Ground-state energy of soft matter in the plane with the dome-shaped repulsion max(0, 1 − (r/2.9)²)³

Identical classical particles lie in the plane at mean density 1, with the pair energy v(r) = max(0, 1 − (r/2.9)²)³. They may coincide. Bound e₀, the infimum of the energy per particle e over all periodic configurations, with any cell and any number of particles in it.

Bounds are rounded outwards (lower ones down, upper ones up). Unless stated otherwise, gaps come from the printed bounds, and shares of the gap are rounded so that they add up.

Poisson summation gives, for any smooth and rapidly falling radial h,
e = [ĥ(0) − h(0)]/2 + ½ Σ n (v − h)(r) + ½ Σ m ĥ(k),
where n is the mean number of partners at distance r, m ≥ 0 is the Bragg intensity at |k| > 0 (1 for each reciprocal vector of a lattice), and transforms use exp(−2πik·x). The first term is Cohn and Kumar's bound if h ≤ v and ĥ ≥ 0. Numerically v̂(0) = 6.6052, and v̂ dips to −0.11 at k = 0.48, so h = v isn't allowed. The triangular crystal has its first Bragg shell at 1.075, and putting that at the dip would take (1.075/0.48)² = 5.0 particles per site.

The best trial crystal from a wider scan, and four of its rivals, with each pair on a site costing v(0) = 1. Both v and e use the unrounded r, and e covers all shells, with the tail bounded.
crystal | per site | first three r (n) on other sites | v(r) | e, at most
triangular | 5 | 2.403 (30), 4.162 (30), 4.806 (30) | 0.0308, 0, 0 | 2.462153
triangular | 6 | 2.632 (36), 4.559 (36), 5.264 (36) | 0.00547, 0, 0 | 2.599
triangular | 4 | 2.149 (24), 3.722 (24), 4.298 (24) | 0.0916, 0, 0 | 2.600
square | 4 | 2 (16), 2.828 (16), 4 (16) | 0.144, 0.000116, 0 | 2.655
square | 5 | 2.236 (20), 3.162 (20), 4.472 (20) | 0.0667, 0, 0 | 2.667

A certificate of degree 3. With x = 0.2πr² and y = πk²/0.2, the transform takes x, x², x³ times e⁻ˣ to 1 − y, 2 − 4y + y², 6 − 18y + 9y² − y³ times 0.2^(−1) e⁻ʸ. So
h = (0.9998 + 0.1546x + 0.199x² − 0.06332x³) e⁻ˣ has
ĥ = 0.2^(−1) (1.17248 + 0.18916y − 0.37088y² + 0.06332y³) e⁻ʸ.
Interval arithmetic proves h ≤ v and ĥ ≥ 0. It's nearly tight at r = 0 (v = 1.000, h = 0.9998), r = 2.44 (v = 0.02492, h = 0.02488) and k = 0.48 (ĥ = 0.00011). With ĥ(0) = 5.8624 it gives e₀ ≥ 2.431.

Higher degrees, verified in the same way, with the best of five widths. Gaps are relative to the correlation energy, 0.8404, by which the upper bound undercuts the 3.3026 of uncorrelated particles. The shells (uncertified) are the first with a weight over 0.001 in the relaxed optimum, the cheapest n, m ≥ 0 that obey Poisson's formula to that degree. No configuration need have them.
degree | x/πr² | r (n) | k (m) | lower bound | gap | seconds (for that width)
3 | 0.2 | 0 (4.05), 2.435 (31.6) | 0.482 (6.26) | 2.4325 | 3.5% | 0.02
7 | 0.2 | 0 (4.05), 2.417 (30.4), 4.315 (47.1) | 0.479 (6.03), 0.854 (9.31) | 2.45884 | 0.39% | 0.04
15 | 0.2 | 0 (4.05), 2.415 (30.3), 4.186 (30.6) | 0.478 (6), 0.829 (6.07) | 2.461732 | 0.050% | 0.06
27 | 0.3 | 0 (4.05), 2.415 (30.3), 4.183 (30.3) | 0.478 (6), 0.828 (6) | 2.461775 | 0.045% | 0.1
Degree 41 gave no better verified bound. So 2.461775 ≤ e₀ ≤ 2.462153.

The gap, from unrounded values, shell by shell in the best trial state:
shell | n or m | share of gap
r = 0 | 4 | under 0.1%
r = 2.403 | 30 | 39.9%
r = 4.162 | 30 | 3.1%
k = 0.481 | 6 | 52.3%
k = 0.832 | 6 | 2.3%
k = 0.961 | 6 | 1.2%
Farther shells supply 1.2%.

The last h also proves e₀ ≥ 2.961775ρ − 0.5 at every density ρ. If no two particles are closer than r₀, h ≤ v is only needed beyond it, and degree 41 gives e ≥ 2.462525 for r₀ = 0.05. So no configuration that keeps all particles 0.05 apart can reach e₀.